# Bounds from the two-particle reduced Hamiltonian: 4 electrons in 4 orbitals of the molecule CB=CO

The molecule C₂H₅BO (SMILES CB=CO, with its heavy atoms numbered from the left). Its heavy atoms lie in the xy plane. Bond lengths in Å: B–C3 1.39. We keep 4 electrons in 4 localized RHF/6-31G orbitals, and freeze the other 26. Filled in the mean field: 1 = pz(O), 2 = πz(B–C3). Empty: 3 = p(B), 4 = πz*(B–C3).

H = Σ h_pq E_pq + ½ Σ (pq|rs) (E_pq E_rs − δ_qr E_ps), where E_pq = a†_p↑ a_q↑ + a†_p↓ a_q↓. It is defined by these rounded integrals, in units of 10 millihartree, with h_pq = h_qp and (pq|rs) = (qp|rs) = (rs|pq). Any others are zero.
h11 = −179, h22 = −130, h33 = −91, h44 = −97, h12 = −11, h14 = −6, h24 = 17
(11|11) = 75, (11|22) = 27, (11|33) = 20, (11|44) = 28, (22|22) = 43, (22|33) = 36, (22|44) = 43, (33|33) = 49, (33|44) = 39, (44|44) = 45
(14|14) = 2, (23|23) = 1, (24|24) = 12, (34|34) = 2
(11|12) = 1, (11|14) = 9, (11|24) = −6, (22|14) = −2, (22|24) = −4, (33|12) = −1, (33|14) = −3, (33|24) = 7, (44|14) = −2, (44|24) = −2
(12|24) = −2, (14|24) = −1, (23|34) = 1

Proved bounds are rounded outwards, and the gaps between them come from the printed numbers. Means, estimates and other approximate numbers below are rounded one at a time, so a list of them can miss its exact total in the last digit, and one that shows as zero may just be small. The bounds and gains that are used to compare choices come from unrounded coefficients, so a proof with rounded ones can differ from them. Choices that are combined are tuned again together, so their gains do not simply add.

The aim is to bound the lowest energy E of 4 electrons from below, with a proof that diagonalizes only a two-particle matrix.

## A trial state

H is small enough to diagonalize numerically, so we use the ground state and its energy to choose a short trial state, allowing up to nine configurations and 36 determinants in all. For an upper bound, mix these configurations, where |↑↓02⟩ means a†_1↑ a†_2↓ a†_4↑ a†_4↓ acting on the vacuum, and so on:
φ1 = |2200⟩
φ2 = |2002⟩
φ3 = |↑↓02⟩ − |↓↑02⟩
The determinant |2200⟩ has the energy −2·179 − 2·130 + 75 + 43 + 4·27 = −392. By the Slater–Condon rules, the lower triangle of ⟨φi|H + 392|φj⟩ is
φ1: 0
φ2: 12, 68
φ3: 2, −18, 178
Take ψ = 50 φ1 − 9 φ2 − φ3. Then ⟨ψ|H + 392|ψ⟩ = −5638 and ⟨ψ|ψ⟩ = 2583, so E ≤ −392 − 5638/2583 ≤ −394.18.

## Putting every pair in the lowest pair state

Each of N particles belongs to N − 1 pairs, so H is the sum over all pairs of M/(N − 1), where M = h(1) + h(2) + (N − 1) v(1, 2) is Coleman's reduced Hamiltonian for two particles, and v is the repulsion. If M's lowest eigenvalue is m, then M − m is a sum of projectors on pair states, each of which contributes the square of an operator that removes a pair. There are N(N − 1)/2 pairs, so E ≥ N m/2.

Write s12 for the singlet pair state of orbitals 1 and 2, t12 for their triplets, and so on. The diagonal of M is 2 h_pp + (N − 1)(pp|pp) for s_pp, and h_pp + h_qq + (N − 1)((pp|qq) ± (pq|pq)) for s_pq and t_pq. All eigenvalues below include the off-diagonal elements too, and were bounded in exact arithmetic.

With N = 4 electrons, the diagonal is
s11 −133, s12 −228, s13 −210, s14 −186, s22 −131, s23 −110, s24 −62, s33 −35, s34 −65, s44 −59
t12 −228, t13 −210, t14 −198, t23 −116, t24 −134, t34 −77
Its lowest singlet and triplet eigenvalues are at least −233.39 and −228.39, so E ≥ −2·233.39 = −466.78.

The same can be done with the 4 holes. The completely filled state has the energy −44. Holes repel each other as electrons do, and their one-particle matrix is minus the Fock matrix of that state, h′_pq = −h_pq − Σ_r (2 (pq|rr) − (pr|rq)):
h′11 = −44, h′22 = −112, h′33 = −145, h′44 = −152, h′12 = 11, h′14 = 7, h′24 = −12

With N = 4 holes, the diagonal is
s11 137, s12 −75, s13 −129, s14 −106, s22 −95, s23 −146, s24 −99, s33 −143, s34 −174, s44 −169
t12 −75, t13 −129, t14 −118, t23 −152, t24 −171, t34 −186
Its lowest singlet and triplet eigenvalues are at least −186.97 and −187.23, so E ≥ −44 − 2·187.23 = −418.46.

Holes do better, so go on with holes. The bound is still about 24.3 below the upper bound.

## Limits on how the pairs can be distributed

From now on let s12 and t12 also stand for the mean numbers of hole pairs in those states, and n1 for the mean number of holes in orbital 1. Counting pairs gives 3 n1 = 2 s11 + Σ_q (s1q + t1q), over q ≠ 1. The bound lets all 6 pairs sit in one state, which fermions can't do. None of these quantities can be negative:
- 3 − Σ s, summed over all singlet states, which is half the excess of the total spin squared over its least value.
- 1 − n_p + s_pp, 2 − n_p − n_q + 2 s_pq and 6 − 3 n_p − 3 n_q + 2 t_pq, from squaring the operators that add a pair of holes (the D condition).
- n_p − 2 s_pp, n_p + s_pq − t_pq and 3 n_p − 3 s_pq − t_pq, from squaring the operators that flip a spin in p, or move a particle from p to q without or with a spin matrix (the G condition).
Subtracting any positive multiples of them from H only lowers it, and changes only the diagonal of M and a constant. Subtracting x s_pq or x t_pq lowers that element by 3x, and subtracting x n_p lowers each element by x for each of its particles in p.

Optimizing all 45 quantities together shows that they could raise the bound to about −405.67 (computed, not proved), and we look for a short proof that comes close to that. We add a few quantities at a time, and stop when the rest would close little of the gap to the upper bound.

## Round 1

The bound so far would be reached by about these numbers of pairs, after sharing out any under 0.1 among the rest:
t23 = 0.2, t34 = 5.8
They imply n ≈ (0.00, 0.07, 2.00, 1.93), against (0.00, 0.06, 2.00, 1.94) in ψ. By itself a quantity can help only if it is negative for these numbers, and it can be used most heavily if it is nearly zero in ψ. Each table has a selection of the quantities not yet subtracted. Of those that are clearly negative, it has up to seven that are most negative compared with their effect on M, and any with Σ s. Of those that are clearly positive, it has the one that is smallest in ψ. The last column is what each quantity would add alone, with the best multiples (computed, not proved).

| quantity | for these numbers | in ψ | gain |
| --- | --- | --- | --- |
| 3 − Σ s | 3.00 | 0.00 | 0.0 |
| 1 − n3 + s33 | −1.00 | 0.00 | 0.2 |
| 1 − n4 + s44 | −0.93 | 0.03 | 0.1 |
| 2 − n2 − n3 + 2 s23 | −0.07 | 0.00 | 0.0 |
| n2 + s23 − t23 | −0.13 | 0.00 | 0.1 |
| 2 − n3 − n4 + 2 s34 | −1.93 | 0.00 | 2.9 |
| n3 + s34 − t34 | −3.80 | 0.06 | 0.5 |
| n4 + s34 − t34 | −3.87 | 0.00 | 0.3 |

Optimizing these together, and leaving out those that add little, leads us to subtract
4.2(3 − Σ s) + 5.6(1 − n3 + s33) + 3.8(n3 + s34 − t34)

This leaves the constant 18.2 to pay, and the diagonal of M becomes
s11 149.6, s12 −62.4, s13 −114.6, s14 −93.4, s22 −82.4, s23 −131.6, s24 −86.4, s33 −143.6, s34 −171, s44 −156.4
t12 −75, t13 −127.2, t14 −118, t23 −150.2, t24 −171, t34 −172.8
Its lowest singlet and triplet eigenvalues are at least −174.66 and −174.63, so E ≥ −44 − 2·174.66 − 18.2 = −411.52.

## Round 2

The bound so far would be reached by about these numbers of pairs, after sharing out any under 0.1 among the rest:
s22 = 0.21, s34 = 0.92, s44 = 1.8, t23 = 0.15, t24 = 0.89, t34 = 2.03
They imply n ≈ (0.00, 0.49, 1.03, 2.48).

| quantity | for these numbers | in ψ | gain |
| --- | --- | --- | --- |
| n3 − 2 s33 | 1.03 | 0.00 | 0.0 |
| n4 − 2 s44 | −1.12 | 0.00 | 2.8 |
| 2 − n1 − n4 + 2 s14 | −0.48 | 0.06 | 3.3 |
| 6 − 3 n1 − 3 n4 + 2 t14 | −1.44 | 0.19 | 3.6 |
| 2 − n2 − n4 + 2 s24 | −0.97 | 0.00 | 4.1 |
| 6 − 3 n2 − 3 n4 + 2 t24 | −1.12 | 0.00 | 2.2 |
| n2 + s24 − t24 | −0.40 | 0.06 | 0.8 |
| 3 n3 − 3 s34 − t34 | −1.69 | 0.19 | 1.9 |

Optimizing these together with the ones subtracted earlier, and leaving out those that add little, leads us to subtract, in all,
7.3(1 − n3 + s33) + 6.4(2 − n2 − n4 + 2 s24) + 3.1(6 − 3 n2 − 3 n4 + 2 t24) + 1.5(n3 + s34 − t34)

This leaves the constant 38.7 to pay, and the diagonal of M becomes
s11 137, s12 −59.3, s13 −123.2, s14 −90.3, s22 −63.6, s23 −124.5, s24 −106, s33 −153.3, s34 −157, s44 −137.6
t12 −59.3, t13 −123.2, t14 −102.3, t23 −130.5, t24 −158.2, t34 −160
Its lowest singlet and triplet eigenvalues are at least −161.49 and −161.52, so E ≥ −44 − 2·161.52 − 38.7 = −405.74.

## Where the slack is

As we saw, all the quantities together give about −405.67. They only change the diagonal of M. The full D, Q and G conditions, whose squares also mix different orbitals, would give about −394.28 with the same limit on the spin (both computed, not proved).

The lower bound is at most 11.56 below the upper bound. Evaluating each nonnegative part in ψ shows where that slack lies.

| part | slack |
| --- | --- |
| 7.3(1 − n3 + s33) | 0.00 |
| 6.4(2 − n2 − n4 + 2 s24) | 0.00 |
| 3.1(6 − 3 n2 − 3 n4 + 2 t24) | 0.01 |
| 1.5(n3 + s34 − t34) | 0.10 |
| the pairs above the lowest eigenvalue of M | 11.45 |

## Result

So −405.74 ≤ E ≤ −394.18 is proved for this Hamiltonian. The window is 11.56 wide (about 116 millihartree). Diagonalizing in floating point gives E ≈ −394.28, which isn't part of the proof.

# The same method for 4 electrons in 4 orbitals of the molecule CB=CO with its B–C3 bond stretched to 2.25 Å

The molecule C₂H₅BO (SMILES CB=CO, with its heavy atoms numbered from the left), with its B–C3 bond stretched from 1.39 to 2.25 Å. Its heavy atoms lie in the xy plane. We keep 4 electrons in 4 localized RHF/6-31G orbitals, and freeze the other 26. Filled in the mean field: 1 = pz(O), 2 = πz(B–C3). Empty: 3 = p(B), 4 = πz*(B–C3).

H = Σ h_pq E_pq + ½ Σ (pq|rs) (E_pq E_rs − δ_qr E_ps), where E_pq = a†_p↑ a_q↑ + a†_p↓ a_q↓. It is defined by these rounded integrals, in units of 10 millihartree, with h_pq = h_qp and (pq|rs) = (qp|rs) = (rs|pq). Any others are zero.
h11 = −176, h22 = −112, h33 = −74, h44 = −91, h12 = −14, h14 = −10, h24 = 22
(11|11) = 74, (11|22) = 26, (11|33) = 16, (11|44) = 25, (22|22) = 38, (22|33) = 28, (22|44) = 35, (33|33) = 48, (33|44) = 35, (44|44) = 38
(12|12) = 1, (14|14) = 3, (23|23) = 1, (24|24) = 13, (34|34) = 2
(11|12) = 2, (11|14) = 11, (11|24) = −7, (22|12) = 1, (22|14) = −2, (22|24) = −6, (33|12) = −2, (33|14) = −4, (33|24) = 9, (44|14) = −2
(12|24) = −3, (14|24) = −2, (23|34) = 1

The aim is to bound the lowest energy E of 4 electrons from below, with a proof that diagonalizes only a two-particle matrix.

## A trial state

H is small enough to diagonalize numerically, so we use the ground state and its energy to choose a short trial state, allowing up to nine configurations and 36 determinants in all. For an upper bound, mix these configurations, where |↑↓02⟩ means a†_1↑ a†_2↓ a†_4↑ a†_4↓ acting on the vacuum, and so on:
φ1 = |2200⟩
φ2 = |2002⟩
φ3 = |↑↓02⟩ − |↓↑02⟩
The determinant |2200⟩ has the energy −2·176 − 2·112 + 74 + 38 + 4·26 − 2·1 = −362. By the Slater–Condon rules, the lower triangle of ⟨φi|H + 362|φj⟩ is
φ1: 0
φ2: 13, 34
φ3: 4, −20, 122
Take ψ = 10 φ1 − 4 φ2 − φ3. Then ⟨ψ|H + 362|ψ⟩ = −614 and ⟨ψ|ψ⟩ = 118, so E ≤ −362 − 614/118 ≤ −367.20.

## Putting every pair in the lowest pair state

All eigenvalues below include the off-diagonal elements too, and were bounded in exact arithmetic.

With N = 4 electrons, the diagonal is
s11 −130, s12 −207, s13 −202, s14 −183, s22 −110, s23 −99, s24 −59, s33 −4, s34 −54, s44 −68
t12 −213, t13 −202, t14 −201, t23 −105, t24 −137, t34 −66
Its lowest singlet and triplet eigenvalues are at least −214.59 and −213.89, so E ≥ −2·214.59 = −429.18.

The same can be done with the 4 holes. The completely filled state has the energy −88. Holes repel each other as electrons do, and their one-particle matrix is minus the Fock matrix of that state, h′_pq = −h_pq − Σ_r (2 (pq|rr) − (pr|rq)):
h′11 = −28, h′22 = −89, h′33 = −129, h′44 = −119, h′12 = 13, h′14 = 10, h′24 = −19

With N = 4 holes, the diagonal is
s11 166, s12 −36, s13 −109, s14 −63, s22 −64, s23 −131, s24 −64, s33 −114, s34 −137, s44 −124
t12 −42, t13 −109, t14 −81, t23 −137, t24 −142, t34 −149
Its lowest singlet and triplet eigenvalues are at least −147.04 and −151.27, so E ≥ −88 − 2·151.27 = −390.54.

Holes do better, so go on with holes. The bound is still about 23.3 below the upper bound.

## Limits on how the pairs can be distributed

From now on let s12 and t12 also stand for the mean numbers of hole pairs in those states, and n1 for the mean number of holes in orbital 1. Counting pairs gives 3 n1 = 2 s11 + Σ_q (s1q + t1q), over q ≠ 1. None of these quantities can be negative:
- 3 − Σ s, summed over all singlet states, which is half the excess of the total spin squared over its least value.
- 1 − n_p + s_pp, 2 − n_p − n_q + 2 s_pq and 6 − 3 n_p − 3 n_q + 2 t_pq, from squaring the operators that add a pair of holes (the D condition).
- n_p − 2 s_pp, n_p + s_pq − t_pq and 3 n_p − 3 s_pq − t_pq, from squaring the operators that flip a spin in p, or move a particle from p to q without or with a spin matrix (the G condition).
Subtracting x s_pq or x t_pq lowers that element by 3x, and subtracting x n_p lowers each element by x for each of its particles in p.

Optimizing all 45 quantities together shows that they could raise the bound to about −379.61 (computed, not proved), and we look for a short proof that comes close to that.

## Round 1

The bound so far would be reached by about these numbers of pairs, after sharing out any under 0.1 among the rest:
t23 = 0.85, t34 = 5.15
They imply n ≈ (0.00, 0.28, 2.00, 1.72), against (0.02, 0.29, 2.00, 1.69) in ψ. The last column is what each quantity would add alone, with the best multiples (computed, not proved).

| quantity | for these numbers | in ψ | gain |
| --- | --- | --- | --- |
| 3 − Σ s | 3.00 | 0.00 | 0.0 |
| 1 − n3 + s33 | −1.00 | 0.00 | 3.8 |
| 1 − n4 + s44 | −0.72 | 0.15 | 1.7 |
| 2 − n2 − n3 + 2 s23 | −0.28 | 0.00 | 0.5 |
| n2 + s23 − t23 | −0.57 | 0.00 | 1.0 |
| 2 − n3 − n4 + 2 s34 | −1.72 | 0.00 | 2.0 |
| n3 + s34 − t34 | −3.15 | 0.31 | 3.3 |
| n4 + s34 − t34 | −3.43 | 0.00 | 3.9 |

Optimizing these together, and leaving out those that add little, leads us to subtract
2.2(1 − n3 + s33) + 1.1(n3 + s34 − t34)

This leaves the constant 2.2 to pay, and the diagonal of M becomes
s11 166, s12 −36, s13 −107.9, s14 −63, s22 −64, s23 −129.9, s24 −64, s33 −118.4, s34 −139.2, s44 −124
t12 −42, t13 −107.9, t14 −81, t23 −135.9, t24 −142, t34 −144.6
Its lowest singlet and triplet eigenvalues are at least −147.29 and −147.48, so E ≥ −88 − 2·147.48 − 2.2 = −385.16.

## Round 2

The bound so far would be reached by about these numbers of pairs, after sharing out any under 0.1 among the rest:
s23 = 0.3, s34 = 0.61, t14 = 0.21, t23 = 0.44, t24 = 2.82, t34 = 1.62
They imply n ≈ (0.07, 1.19, 0.99, 1.75).

| quantity | for these numbers | in ψ | gain |
| --- | --- | --- | --- |
| 3 − Σ s | 2.09 | 0.00 | 0.0 |
| 1 − n2 + s22 | −0.19 | 0.85 | 0.1 |
| 1 − n4 + s44 | −0.75 | 0.15 | 0.1 |
| n1 + s14 − t14 | −0.14 | 0.02 | 0.2 |
| 2 − n2 − n4 + 2 s24 | −0.94 | 0.02 | 4.9 |
| n2 + s24 − t24 | −1.63 | 0.29 | 0.2 |
| n4 + s24 − t24 | −1.07 | 1.69 | 0.1 |
| 3 n3 − 3 s34 − t34 | −0.48 | 0.92 | 0.1 |

Optimizing these together with the ones subtracted earlier, and leaving out those that add little, leads us to subtract, in all,
7.4(1 − n3 + s33) + 6.6(2 − n2 − n4 + 2 s24) + 1.1(n3 + s34 − t34)

This leaves the constant 20.6 to pay, and the diagonal of M becomes
s11 166, s12 −29.4, s13 −102.7, s14 −56.4, s22 −50.8, s23 −118.1, s24 −90.4, s33 −123.6, s34 −127.4, s44 −110.8
t12 −35.4, t13 −102.7, t14 −74.4, t23 −124.1, t24 −128.8, t34 −132.8
Its lowest singlet and triplet eigenvalues are at least −135.83 and −135.8, so E ≥ −88 − 2·135.83 − 20.6 = −380.26.

## Where the slack is

As we saw, all the quantities together give about −379.61. They only change the diagonal of M. The full D, Q and G conditions, whose squares also mix different orbitals, would give about −367.39 with the same limit on the spin (both computed, not proved).

The lower bound is at most 13.06 below the upper bound.

| part | slack |
| --- | --- |
| 7.4(1 − n3 + s33) | 0.00 |
| 6.6(2 − n2 − n4 + 2 s24) | 0.11 |
| 1.1(n3 + s34 − t34) | 0.34 |
| the pairs above the lowest eigenvalue of M | 12.61 |

## Result

So −380.26 ≤ E ≤ −367.20 is proved for this Hamiltonian. The window is 13.06 wide (about 131 millihartree). Diagonalizing in floating point gives E ≈ −367.39, which isn't part of the proof.

# The same method for 4 electrons in 4 orbitals of the molecule CB=CO with its B–C3 bond stretched to 3.30 Å

The molecule C₂H₅BO (SMILES CB=CO, with its heavy atoms numbered from the left), with its B–C3 bond stretched from 1.39 to 3.30 Å. Its heavy atoms lie in the xy plane. We keep 4 electrons in 4 localized RHF/6-31G orbitals, and freeze the other 26. Filled in the mean field: 1 = pz(O), 2 = πz(B–C3). Empty: 3 = p(B), 4 = πz*(B–C3).

H = Σ h_pq E_pq + ½ Σ (pq|rs) (E_pq E_rs − δ_qr E_ps), where E_pq = a†_p↑ a_q↑ + a†_p↓ a_q↓. It is defined by these rounded integrals, in units of 10 millihartree, with h_pq = h_qp and (pq|rs) = (qp|rs) = (rs|pq). Any others are zero.
h11 = −169, h22 = −93, h33 = −67, h44 = −92, h12 = −13, h14 = −12, h24 = 21
(11|11) = 72, (11|22) = 22, (11|33) = 13, (11|44) = 26, (22|22) = 32, (22|33) = 28, (22|44) = 33, (33|33) = 48, (33|44) = 29, (44|44) = 35
(12|12) = 1, (14|14) = 4, (23|23) = 1, (24|24) = 16, (34|34) = 1
(11|12) = 2, (11|14) = 13, (11|24) = −9, (22|12) = 1, (22|14) = −3, (22|24) = −3, (33|12) = −3, (33|14) = −4, (33|24) = 13, (44|12) = 1, (44|14) = −2, (44|24) = −3
(12|24) = −4, (14|24) = −1, (23|34) = 1

The aim is to bound the lowest energy E of 4 electrons from below, with a proof that diagonalizes only a two-particle matrix.

## A trial state

H is small enough to diagonalize numerically, so we use the ground state and its energy to choose a short trial state, allowing up to nine configurations and 36 determinants in all. For an upper bound, mix these configurations, where |↑↓02⟩ means a†_1↑ a†_2↓ a†_4↑ a†_4↓ acting on the vacuum, and so on:
φ1 = |2200⟩
φ2 = |2002⟩
φ3 = |↑↓02⟩ − |↓↑02⟩
φ4 = |↑20↓⟩ − |↓20↑⟩
The determinant |2200⟩ has the energy −2·169 − 2·93 + 72 + 32 + 4·22 − 2·1 = −334. By the Slater–Condon rules, the lower triangle of ⟨φi|H + 334|φj⟩ is
φ1: 0
φ2: 16, 15
φ3: 2, −16, 88
φ4: −2, 8, −12, 84
Take ψ = 20 φ1 − 14 φ2 − 2 φ3 + φ4. Then ⟨ψ|H + 334|ψ⟩ = −6896 and ⟨ψ|ψ⟩ = 606, so E ≤ −334 − 6896/606 ≤ −345.37.

## Putting every pair in the lowest pair state

All eigenvalues below include the off-diagonal elements too, and were bounded in exact arithmetic.

With N = 4 electrons, the diagonal is
s11 −122, s12 −193, s13 −197, s14 −171, s22 −90, s23 −73, s24 −38, s33 10, s34 −69, s44 −79
t12 −199, t13 −197, t14 −195, t23 −79, t24 −134, t34 −75
Its lowest singlet and triplet eigenvalues are at least −204.67 and −203.5, so E ≥ −2·204.67 = −409.34.

The same can be done with the 4 holes. The completely filled state has the energy −97. Holes repel each other as electrons do, and their one-particle matrix is minus the Fock matrix of that state, h′_pq = −h_pq − Σ_r (2 (pq|rr) − (pr|rq)):
h′11 = −20, h′22 = −87, h′33 = −119, h′44 = −98, h′12 = 13, h′14 = 11, h′24 = −22

With N = 4 holes, the diagonal is
s11 176, s12 −38, s13 −100, s14 −28, s22 −78, s23 −119, s24 −38, s33 −94, s34 −127, s44 −91
t12 −44, t13 −100, t14 −52, t23 −125, t24 −134, t34 −133
Its lowest singlet and triplet eigenvalues are at least −143.65 and −143.8, so E ≥ −97 − 2·143.8 = −384.6.

Holes do better, so go on with holes. The bound is still about 39.2 below the upper bound.

## Limits on how the pairs can be distributed

From now on let s12 and t12 also stand for the mean numbers of hole pairs in those states, and n1 for the mean number of holes in orbital 1. Counting pairs gives 3 n1 = 2 s11 + Σ_q (s1q + t1q), over q ≠ 1. None of these quantities can be negative:
- 3 − Σ s, summed over all singlet states, which is half the excess of the total spin squared over its least value.
- 1 − n_p + s_pp, 2 − n_p − n_q + 2 s_pq and 6 − 3 n_p − 3 n_q + 2 t_pq, from squaring the operators that add a pair of holes (the D condition).
- n_p − 2 s_pp, n_p + s_pq − t_pq and 3 n_p − 3 s_pq − t_pq, from squaring the operators that flip a spin in p, or move a particle from p to q without or with a spin matrix (the G condition).
Subtracting x s_pq or x t_pq lowers that element by 3x, and subtracting x n_p lowers each element by x for each of its particles in p.

Optimizing all 45 quantities together shows that they could raise the bound to about −371.50 (computed, not proved), and we look for a short proof that comes close to that.

## Round 1

The bound so far would be reached by about these numbers of pairs, after sharing out any under 0.1 among the rest:
t23 = 2.21, t34 = 3.79
They imply n ≈ (0.00, 0.74, 2.00, 1.26), against (0.02, 0.66, 2.00, 1.32) in ψ. The last column is what each quantity would add alone, with the best multiples (computed, not proved).

| quantity | for these numbers | in ψ | gain |
| --- | --- | --- | --- |
| 3 − Σ s | 3.00 | 0.00 | 0.0 |
| 1 − n3 + s33 | −1.00 | 0.00 | 5.5 |
| 1 − n4 + s44 | −0.26 | 0.34 | 0.9 |
| 2 − n2 − n3 + 2 s23 | −0.74 | 0.00 | 0.0 |
| n2 + s23 − t23 | −1.47 | 0.00 | 0.1 |
| 2 − n3 − n4 + 2 s34 | −1.26 | 0.00 | 0.1 |
| n3 + s34 − t34 | −1.79 | 0.68 | 0.1 |
| n4 + s34 − t34 | −2.53 | 0.00 | 0.1 |

Optimizing these together, and leaving out those that add little, leads us to subtract
5.6(1 − n3 + s33) + 0.6(1 − n4 + s44)

This leaves the constant 6.2 to pay, and the diagonal of M becomes
s11 176, s12 −38, s13 −94.4, s14 −27.4, s22 −78, s23 −113.4, s24 −37.4, s33 −99.6, s34 −120.8, s44 −91.6
t12 −44, t13 −94.4, t14 −51.4, t23 −119.4, t24 −133.4, t34 −126.8
Its lowest singlet and triplet eigenvalues are at least −137.83 and −137.83, so E ≥ −97 − 2·137.83 − 6.2 = −378.86.

## Round 2

The bound so far would be reached by about these numbers of pairs, after sharing out any under 0.1 among the rest:
s22 = 0.47, s44 = 0.7, t23 = 1.15, t24 = 1.78, t34 = 1.9
They imply n ≈ (0.00, 1.29, 1.02, 1.69).

| quantity | for these numbers | in ψ | gain |
| --- | --- | --- | --- |
| 3 − Σ s | 1.83 | 0.00 | 0.0 |
| 2 − n2 − n3 + 2 s23 | −0.31 | 0.00 | 0.0 |
| n3 + s23 − t23 | −0.13 | 1.34 | 0.0 |
| 2 − n2 − n4 + 2 s24 | −0.98 | 0.02 | 6.6 |
| n2 + s24 − t24 | −0.49 | 0.66 | 0.1 |
| 2 − n3 − n4 + 2 s34 | −0.71 | 0.00 | 0.0 |
| n3 + s34 − t34 | −0.88 | 0.68 | 0.0 |
| n4 + s34 − t34 | −0.21 | 0.00 | 0.0 |

Optimizing these together with the ones subtracted earlier, and leaving out those that add little, leads us to subtract, in all,
12.5(1 − n3 + s33) + 8(2 − n2 − n4 + 2 s24)

This leaves the constant 28.5 to pay, and the diagonal of M becomes
s11 176, s12 −30, s13 −87.5, s14 −20, s22 −62, s23 −98.5, s24 −70, s33 −106.5, s34 −106.5, s44 −75
t12 −36, t13 −87.5, t14 −44, t23 −104.5, t24 −118, t34 −112.5
Its lowest singlet and triplet eigenvalues are at least −123.34 and −123.35, so E ≥ −97 − 2·123.35 − 28.5 = −372.2.

## Where the slack is

As we saw, all the quantities together give about −371.50. They only change the diagonal of M. The full D, Q and G conditions, whose squares also mix different orbitals, would give about −345.49 with the same limit on the spin (both computed, not proved).

The lower bound is at most 26.83 below the upper bound.

| part | slack |
| --- | --- |
| 12.5(1 − n3 + s33) | 0.00 |
| 8(2 − n2 − n4 + 2 s24) | 0.13 |
| the pairs above the lowest eigenvalue of M | 26.69 |
| rounding of the total and of the rows above | 0.01 |

## Result

So −372.20 ≤ E ≤ −345.37 is proved for this Hamiltonian. The window is 26.83 wide (about 268 millihartree). Diagonalizing in floating point gives E ≈ −345.49, which isn't part of the proof.

# The same method for one C–H σ bond and one C–N π bond of [NC···H···CH₂CH₃]⁺ with H1 1.18 Å from C2 and 1.49 Å from C4

The reacting complex [NC···H···CH₂CH₃]⁺, with H1 1.18 Å from C2 and 1.49 Å from C4, in a straight line. Bond lengths in Å: C2–N 1.14. We keep 4 electrons in 4 localized RHF/cc-pVDZ orbitals, and freeze the other 26. Filled in the mean field: 1 = σ(H1–C2), 2 = π(C2–N). Empty: 3 = π*(C2–N), 4 = σ*(H1–C2).

H = Σ h_pq E_pq + ½ Σ (pq|rs) (E_pq E_rs − δ_qr E_ps), where E_pq = a†_p↑ a_q↑ + a†_p↓ a_q↓. It is defined by these rounded integrals, in units of 10 millihartree, with h_pq = h_qp and (pq|rs) = (qp|rs) = (rs|pq). Any others are zero.
h11 = −235, h22 = −191, h33 = −155, h44 = −153, h14 = 13, h23 = −16
(11|11) = 65, (11|22) = 35, (11|33) = 38, (11|44) = 65, (22|22) = 53, (22|33) = 53, (22|44) = 39, (33|33) = 56, (33|44) = 41, (44|44) = 71
(12|12) = 2, (13|13) = 3, (14|14) = 16, (23|23) = 16, (24|24) = 1, (34|34) = 2
(11|14) = 2, (11|23) = 11, (22|14) = −8, (22|23) = −3, (33|14) = −9, (33|23) = −4, (44|14) = 1, (44|23) = 11
(12|13) = 2, (12|24) = −1, (12|34) = −2, (13|24) = −2, (13|34) = −2, (14|23) = −3, (24|34) = 2

The aim is to bound the lowest energy E of 4 electrons from below, with a proof that diagonalizes only a two-particle matrix.

## A trial state

H is small enough to diagonalize numerically, so we use the ground state and its energy to choose a short trial state, allowing up to nine configurations and 36 determinants in all. For an upper bound, mix these configurations, where |2200⟩ means a†_1↑ a†_1↓ a†_2↑ a†_2↓ acting on the vacuum, and so on:
φ1 = |2200⟩
φ2 = |2020⟩
φ3 = |0202⟩
φ4 = |↑↓↑↓⟩ − |↑↓↓↑⟩ − |↓↑↑↓⟩ + |↓↑↓↑⟩
The determinant |2200⟩ has the energy −2·235 − 2·191 + 65 + 53 + 4·35 − 2·2 = −598. By the Slater–Condon rules, the lower triangle of ⟨φi|H + 598|φj⟩ is
φ1: 0
φ2: 16, 85
φ3: 16, 0, 188
φ4: 10, −2, −2, 484
Take ψ = 50 φ1 − 9 φ2 − 4 φ3 − φ4. Then ⟨ψ|H + 598|ψ⟩ = −11475 and ⟨ψ|ψ⟩ = 2601, so E ≤ −598 − 11475/2601 ≤ −602.41.

## Putting every pair in the lowest pair state

All eigenvalues below include the off-diagonal elements too, and were bounded in exact arithmetic.

With N = 4 electrons, the diagonal is
s11 −275, s12 −315, s13 −267, s14 −145, s22 −223, s23 −139, s24 −224, s33 −142, s34 −179, s44 −93
t12 −327, t13 −285, t14 −241, t23 −235, t24 −230, t34 −191
Its lowest singlet and triplet eigenvalues are at least −325.02 and −330.21, so E ≥ −2·330.21 = −660.42.

The same can be done with the 4 holes. The completely filled state has the energy −219. Holes repel each other as electrons do, and their one-particle matrix is minus the Fock matrix of that state, h′_pq = −h_pq − Σ_r (2 (pq|rr) − (pr|rq)):
h′11 = −85, h′22 = −97, h′33 = −144, h′44 = −189, h′14 = 15, h′23 = −17

With N = 4 holes, the diagonal is
s11 25, s12 −71, s13 −106, s14 −31, s22 −35, s23 −34, s24 −166, s33 −120, s34 −204, s44 −165
t12 −83, t13 −124, t14 −127, t23 −130, t24 −172, t34 −216
Its lowest singlet and triplet eigenvalues are at least −215.44 and −218.47, so E ≥ −219 − 2·218.47 = −655.94.

Holes do better, so go on with holes. The bound is still about 53.5 below the upper bound.

## Limits on how the pairs can be distributed

From now on let s12 and t12 also stand for the mean numbers of hole pairs in those states, and n1 for the mean number of holes in orbital 1. Counting pairs gives 3 n1 = 2 s11 + Σ_q (s1q + t1q), over q ≠ 1. None of these quantities can be negative:
- 3 − Σ s, summed over all singlet states, which is half the excess of the total spin squared over its least value.
- 1 − n_p + s_pp, 2 − n_p − n_q + 2 s_pq and 6 − 3 n_p − 3 n_q + 2 t_pq, from squaring the operators that add a pair of holes (the D condition).
- n_p − 2 s_pp, n_p + s_pq − t_pq and 3 n_p − 3 s_pq − t_pq, from squaring the operators that flip a spin in p, or move a particle from p to q without or with a spin matrix (the G condition).
Subtracting x s_pq or x t_pq lowers that element by 3x, and subtracting x n_p lowers each element by x for each of its particles in p.

Optimizing all 45 quantities together shows that they could raise the bound to about −621.32 (computed, not proved), and we look for a short proof that comes close to that.

## Round 1

The bound so far would be reached by about these numbers of pairs, after sharing out any under 0.1 among the rest:
t24 = 0.25, t34 = 5.75
They imply n ≈ (0.00, 0.08, 1.92, 2.00), against (0.01, 0.06, 1.94, 1.99) in ψ. The last column is what each quantity would add alone, with the best multiples (computed, not proved).

| quantity | for these numbers | in ψ | gain |
| --- | --- | --- | --- |
| 3 − Σ s | 3.00 | 0.00 | 0.0 |
| 1 − n3 + s33 | −0.92 | 0.03 | 22.8 |
| 1 − n4 + s44 | −1.00 | 0.01 | 19.9 |
| 2 − n2 − n4 + 2 s24 | −0.08 | 0.01 | 0.2 |
| n2 + s24 − t24 | −0.17 | 0.00 | 0.6 |
| 2 − n3 − n4 + 2 s34 | −1.92 | 0.00 | 1.1 |
| n3 + s34 − t34 | −3.83 | 0.02 | 2.2 |
| n4 + s34 − t34 | −3.75 | 0.07 | 2.1 |

Optimizing these together, and leaving out those that add little, leads us to subtract
0.4(3 − Σ s) + 30.2(1 − n3 + s33) + 5.8(1 − n4 + s44)

This leaves the constant 37.2 to pay, and the diagonal of M becomes
s11 26.2, s12 −69.8, s13 −74.6, s14 −24, s22 −33.8, s23 −2.6, s24 −159, s33 −149, s34 −166.8, s44 −169.6
t12 −83, t13 −93.8, t14 −121.2, t23 −99.8, t24 −166.2, t34 −180
Its lowest singlet and triplet eigenvalues are at least −185.52 and −185.43, so E ≥ −219 − 2·185.52 − 37.2 = −627.24.

## Round 2

The bound so far would be reached by about these numbers of pairs, after sharing out any under 0.1 among the rest:
s24 = 0.52, s33 = 0.21, s34 = 0.84, s44 = 1.38, t24 = 0.64, t34 = 2.41
They imply n ≈ (0.00, 0.39, 1.22, 2.39).

| quantity | for these numbers | in ψ | gain |
| --- | --- | --- | --- |
| n4 − 2 s44 | −0.37 | 0.00 | 3.6 |
| 2 − n1 − n4 + 2 s14 | −0.39 | 0.00 | 2.4 |
| 6 − 3 n1 − 3 n4 + 2 t14 | −1.17 | 0.00 | 4.5 |
| 2 − n2 − n3 + 2 s23 | 0.39 | 0.00 | 0.0 |
| 6 − 3 n2 − 3 n4 + 2 t24 | −1.05 | 0.04 | 0.6 |
| 3 n2 − 3 s24 − t24 | −1.04 | 0.00 | 0.6 |
| n3 + s34 − t34 | −0.35 | 0.02 | 0.4 |
| 3 n3 − 3 s34 − t34 | −1.26 | 0.04 | 0.4 |

Optimizing these together with the ones subtracted earlier, and leaving out those that add little, leads us to subtract, in all,
8.5(3 − Σ s) + 41.3(1 − n4 + s44) + 10.2(6 − 3 n1 − 3 n4 + 2 t14) + 5.2(n3 + s34 − t34)

This leaves the constant 128 to pay, and the diagonal of M becomes
s11 111.7, s12 −14.9, s13 −55.1, s14 97, s22 −9.5, s23 −13.7, s24 −68.6, s33 −104.9, s34 −127.4, s44 −119.6
t12 −52.4, t13 −98.6, t14 −85.7, t23 −135.2, t24 −100.1, t34 −133.7
Its lowest singlet and triplet eigenvalues are at least −137.23 and −137.11, so E ≥ −219 − 2·137.23 − 128 = −621.46.

## Where the slack is

As we saw, all the quantities together give about −621.32. They only change the diagonal of M. The full D, Q and G conditions, whose squares also mix different orbitals, would give about −602.76 with the same limit on the spin (both computed, not proved).

The lower bound is at most 19.05 below the upper bound.

| part | slack |
| --- | --- |
| 8.5(3 − Σ s) | 0.00 |
| 41.3(1 − n4 + s44) | 0.25 |
| 10.2(6 − 3 n1 − 3 n4 + 2 t14) | 0.02 |
| 5.2(n3 + s34 − t34) | 0.08 |
| the pairs above the lowest eigenvalue of M | 18.69 |
| rounding of the total and of the rows above | 0.01 |

## Result

So −621.46 ≤ E ≤ −602.41 is proved for this Hamiltonian. The window is 19.05 wide (about 191 millihartree). Diagonalizing in floating point gives E ≈ −602.55, which isn't part of the proof.